How small can Er⁶⁺ be?

The erbium ion Er⁶⁺ has 62 electrons and a fixed nucleus, with H = Σᵢ(−½∇ᵢ² − 68/rᵢ) + W (continuum, nonrelativistic, atomic units), where W sums 1/rᵢⱼ over 1891 pairs. What do bounds on energies prove about ⟨Σrᵢ⟩, ⟨Σrᵢ²⟩ and ⟨Σ1/rᵢ²⟩ in an exact ground state, of energy E?

Bounds are rounded outwards (lower ones down, upper ones up), as are the two percentages that pin ⟨Σ1/rᵢ²⟩. The gap and percentages come from the printed numbers.

The Hartree–Fock determinant [Kr] 4d¹⁰ 4f⁹ 5s² 5p⁵ ⁷I gives E ≤ −12489. So for an observable A and any number t, a lower bound L on H + tA gives, in the ground state, t⟨A⟩ ≥ L − E ≥ L + 12489. Smearing the 62 electrons to Gaussians of width s lowers their repulsion, and their difference from a screening charge (charges q shaped like exp(−r²/a²)) has a positive Coulomb energy. Dropping that square gives Onsager's inequality W ≥ Σᵢu(rᵢ) − D, with u(r) = maxₛ[Σq erf(r/√(a² + s²))/r − 1/(√(2π)s)] and D = ΣΣqq′/√(π(a² + a′²)). That leaves independent electrons, whose lowest levels we add up. At t = 0, (q, a) = (2.2, 0.024), (8.4, 0.077), (18.8, 0.21), (31.3, 0.59) gives D ≤ 4746.36 (the unrounded sum of self-energies near 80.5, 366, 671, 662 and cross terms near 259, 221, 132, 797, 499, 1060). At a few radii, with one term for each Gaussian and the smeared electron's self-energy last, adding the terms as rounded:

r | best s | u(r) | screened charge 68 − ru
0.01 | 0.015 | 84 + 120 + 101 + 60 − 27 = 338 | 64.6
0.03 | 0.020 | 61 + 114 + 100 + 60 − 20 = 315 | 58.6
0.1 | 0.040 | 21.9 + 75.3 + 92.4 + 59.2 − 10.0 = 238.8 | 44.1
0.3 | 0.095 | 7.3 + 28.0 + 58.6 + 54.5 − 4.2 = 144.2 | 24.7
1 | 0.31 | 2.20 + 8.40 + 18.80 + 30.24 − 1.29 = 58.35 | 9.7
3 | 1.3 | 0.73 + 2.80 + 6.26 + 10.40 − 0.31 = 19.88 | 8.4

Lower bounds on the filled levels of −½∇² − 68/r + u are 1s² −1988.36, 2s² −327.38, 2p⁶ −314.01, 3s² −76.78, 3p⁶ −70.52, 3d¹⁰ −58.54, 4s² −18.26, 4p⁶ −15.65, 4d¹⁰ −10.86, 5s² −5.44, 4f¹⁴ −4.68, so E ≥ −7993.04 − 4746.36 ≥ −12740. That gap, 251 or 2.0% of the upper bound's size, gets divided by t, so t can't be small, while a large t distorts the atom.

The virial theorem puts the kinetic energy at T ≤ 12740. Hardy's inequality gives ⟨Σ1/rᵢ²⟩ ≤ 8T ≤ 101920. Filling oscillator shells, 2 × 1.5 + 6 × 2.5 + 12 × 3.5 + 20 × 4.5 + 22 × 5.5 = 271, gives ⟨Σrᵢ²⟩ ≥ 271²/2T ≥ 2.8. Filling hydrogenic ones gives ⟨Σ1/rᵢ⟩ ≤ 2√((2/2 + 8/8 + 18/18 + 32/32 + 2/50)T) ≤ 454, so ⟨Σrᵢ⟩ ≥ 62²/454 ≥ 8.4. Adding tA to the one-electron potential, and refitting the screening, gives, around the best t:

A | t | L | ⟨A⟩
Σ1/rᵢ² | −0.02 | −13269 | ≤ 39000
Σ1/rᵢ² | −0.05 | −14304 | ≤ 36300
Σ1/rᵢ² | −0.1 | −17713 | ≤ 52240
Σ1/rᵢ² | 0.03 | −12096 | ≥ 13100
Σ1/rᵢ² | 0.07 | −11420 | ≥ 15271
Σ1/rᵢ² | 0.15 | −10428 | ≥ 13740
Σrᵢ | 50 | −11606 | ≥ 17.6
Σrᵢ | 100 | −10629 | ≥ 18.6
Σrᵢ | 200 | −8884 | ≥ 18.0
Σrᵢ² | 50 | −12152 | ≥ 6.7
Σrᵢ² | 100 | −11725 | ≥ 7.6
Σrᵢ² | 200 | −11037 | ≥ 7.2

With the term 100r², (q, a) = (1.5, 0.021), (5.3, 0.056), (11.8, 0.14), (43.1, 0.35) gives D ≤ 5973.70 and, per electron, the lower bounds 1s² −1955.58, 2s² −295.78, 2p⁶ −282.18, 3s² −45.41, 3p⁶ −39.14, 3d¹⁰ −27.25, 4s² 20.91, 4p⁶ 23.55, 4d¹⁰ 28.14, 4f¹⁴ 33.04, 5g² 57.95, so H + tA ≥ −5750.98 − 5973.70 ≥ −11725. Hence ⟨Σrᵢ²⟩ ≥ (−11725 + 12489)/100 ≥ 7.6. Compared with t = 0, this filling has 2 more in 5g, with 2 fewer in 5s.

With the term 100r, (q, a) = (1.7, 0.021), (5.8, 0.061), (14, 0.15), (40.3, 0.36) gives D ≤ 6080.66 and, per electron, the lower bounds 1s² −1947.04, 2s² −282.90, 2p⁶ −270.23, 3s² −26.43, 3p⁶ −20.60, 3d¹⁰ −9.69, 4s² 43.76, 4p⁶ 46.28, 4d¹⁰ 50.70, 4f¹⁴ 55.64, 5s² 78.03, so H + tA ≥ −4547.40 − 6080.66 ≥ −10629. Hence ⟨Σrᵢ⟩ ≥ (−10629 + 12489)/100 ≥ 18.6.

The term −0.05/r² lowers the effective l of s states to √(¼ − 0.1) − ½ = −0.11. Then (q, a) = (1.9, 0.019), (7.4, 0.067), (19.1, 0.19), (32.2, 0.58) gives D ≤ 4831.43 and, per electron, the lower bounds 1s² −2595.46, 2s² −386.24, 2p⁶ −327.32, 3s² −89.15, 3p⁶ −73.13, 3d¹⁰ −59.38, 4s² −21.43, 4p⁶ −16.41, 4d¹⁰ −11.20, 5s² −6.09, 4f¹⁴ −4.88, so H + tA ≥ −9472.02 − 4831.43 ≥ −14304. Hence ⟨Σ1/rᵢ²⟩ ≤ (−14304 + 12489)/(−0.05) ≤ 36300.

For comparison, per electron in the determinant's (not canonical) orbitals:

subshell | ⟨1/r²⟩ | ⟨r⟩ | ⟨r²⟩
1s | 9126 | 0.0223 | 0.000664
2s | 1005 | 0.0945 | 0.0105
2p | 336 | 0.0801 | 0.00777
3s | 220 | 0.242 | 0.0667
3p | 73.5 | 0.232 | 0.0621
3d | 42.2 | 0.205 | 0.0490
4s | 53.4 | 0.541 | 0.330
4p | 17.4 | 0.553 | 0.346
4d | 9.08 | 0.578 | 0.385
4f | 4.45 | 0.658 | 0.527
5s | 9.98 | 1.25 | 1.75
5p | 3.15 | 1.35 | 2.04
sum over all 62 | 23959 | 30.0 | 26.1

So ⟨Σ1/rᵢ²⟩, of which 1s supplies 76%, is pinned between 63% and 152% of the determinant's value. The bound on ⟨Σrᵢ⟩ reaches 62% (from T alone, 28%), and that on ⟨Σrᵢ²⟩, of which 5p supplies 39%, reaches 29% (from T alone, 11%). Neither gets an upper bound, since for t < 0 the energy is unbounded below.